How a potential on S1 polarizes the rest of isothiazole

Isothiazole, C₃H₃NS, is the planar ring S–N–CH–CH–CH, numbered 1 to 5 in that order. The ring atoms lie on a circle in the yz plane, with z pointing from its centre to S1 and numbers increasing from +z towards +y, and outside bonds are radial. It has S1–N2 = 1.67, N2–C3 = 1.32, C3–C4 = 1.43, C4–C5 = 1.38, C5–S1 = 1.72 and C–H = 1.09 Å. Ĥ is the Coulomb Hamiltonian of 6 π electrons (38 more are frozen) in 5 orbitals: π₁² π₂² π₃² of Hartree–Fock (RHF) in cc-pVDZ, and the 2 virtual π combinations closest to the STO-3G space. Its rounded integrals define a finite-basis problem, not the continuum one. Energies are in Eh, with totals counted from E(RHF) = −567.306 Eh. The Fock levels are π₁ −0.558, π₂ −0.375 (36% on C5), π₃ −0.352 (50% on S1), π₄ 0.188 (33% on C5) and π₅ 0.335 (38% on C4). Percentages are uncertified weights of orbitals on atoms and, below, of vectors in excitations i → a of the RHF determinant (only the largest are listed).

ψ is the lowest of 50 ¹A′ states (in Cs), with energy E₀. Let O_b be the number of π electrons on atom b, in Löwdin-orthogonalized projections of the valence STO-3G functions. Adding −εO_a to Ĥ, where a is S1, changes ⟨O_b⟩ by εR_b to first order. Bound R_b, first when b is C3. Bounds are rounded outwards. Widths are taken from the printed bounds; other table entries, intermediate steps and diagnostics use unrounded values.

As an exception, the self-response's ratio to the uncoupled one comes from the printed numbers. Its range is rounded outwards.

R_b = 2⟨f|K⁻¹|g⟩, where K = Ĥ − E₀, and f and g are the parts of O_aψ and O_bψ orthogonal to ψ. An untimed diagonalization, then verified, supplies ψ and the gap in K ⪰ Δ for each symmetry in which f has a part:
symmetry | states | lowest state | Δ | f consists of | ‖f‖ | ‖g‖ | ⟨f, g⟩
¹A′ | 49 | 65% π₃ → π₄ | 0.286 | 55% π₃ → π₄ and 31% π₁ → π₄ | 0.469 | 0.5985 | −0.0209

For any x and y, with residuals r = f − Kx and s = g − Ky, J = ⟨f, y⟩ + ⟨x, s⟩ is off by ⟨r|K⁻¹|s⟩. As ‖2K⁻¹ − 1/Δ‖ ≤ 1/Δ, R_b lies in 2J + (⟨r, s⟩ ± ‖r‖‖s‖)/Δ (Barnsley–Robinson). With x = y = 0 this is (−0.02092 ± 0.4690×0.5985)/0.286 ≈ [−1.06, 0.91]. Taking x = f/ω, with f's mean excitation energy ω = 0.383, and y likewise, gives −0.1830 + (−0.004050 ± 0.1349×0.1207)/0.286 ≈ [−0.26, −0.14]. Later rows make J stationary in larger spaces: the span of O_cψ over all atoms c, or excitations of the determinant. Widths are relative to the uncertified R_b = −0.207.
x and y | dimension | ms | 2J | centre shift | ± | R_b | relative width | R_a
x = y = 0 | 0 | 0.5 | 0 | −0.073 | 0.981 | [−1.06, 0.91] | 952% | [0.00, 1.54]
x ∝ f, y ∝ g | 1 | 0.5 | −0.183 | −0.014 | 0.057 | [−0.26, −0.14] | 58% | [1.14, 1.28]
span of all O_cψ | 4 | 0.8 | −0.185 | −0.02 | 0.052 | [−0.26, −0.15] | 53% | [1.16, 1.28]
singles | 6 | 0.6 | −0.149 | −0.091 | 0.341 | [−0.59, 0.11] | 338% | [0.94, 1.78]
up to doubles | 27 | 0.6 | −0.185 | −0.038 | 0.169 | [−0.40, −0.05] | 169% | [1.13, 1.49]
up to triples | 43 | 0.6 | −0.2061 | −0.0043 | 0.0089 | [−0.220, −0.201] | 9.2% | [1.212, 1.262]

The 4 vectors made from the correlated ψ give an interval 3.2 times narrower than the 27 excitations of the determinant.

For all atoms, beside the uncertified sum over uncoupled RHF orbitals:
b | bonds from S1 | ⟨f, g⟩ | uncoupled | x ∝ f, y ∝ g | span of all O_cψ | up to triples | first of all the trial spaces to fix the sign
S1 | 0 | 0.2200 | 0.843 | [1.14, 1.28] | [1.16, 1.28] | [1.212, 1.262] | x ∝ f, y ∝ g
N2 | 1 | −0.0830 | −0.168 | [−0.47, −0.35] | [−0.465, −0.367] | [−0.441, −0.406] | x ∝ f, y ∝ g
C5 | 1 | −0.0966 | −0.300 | [−0.49, −0.37] | [−0.475, −0.382] | [−0.441, −0.418] | x ∝ f, y ∝ g
C3 | 2 | −0.0209 | −0.212 | [−0.26, −0.14] | [−0.26, −0.15] | [−0.220, −0.201] | x ∝ f, y ∝ g
C4 | 2 | −0.0195 | −0.164 | [−0.22, −0.10] | [−0.217, −0.121] | [−0.184, −0.165] | x ∝ f, y ∝ g

Alternation of the sign with the number of bonds provably fails at C3 and C4. By the best bounds on R_a, the self-response is 1.43 to 1.50 times the uncoupled one.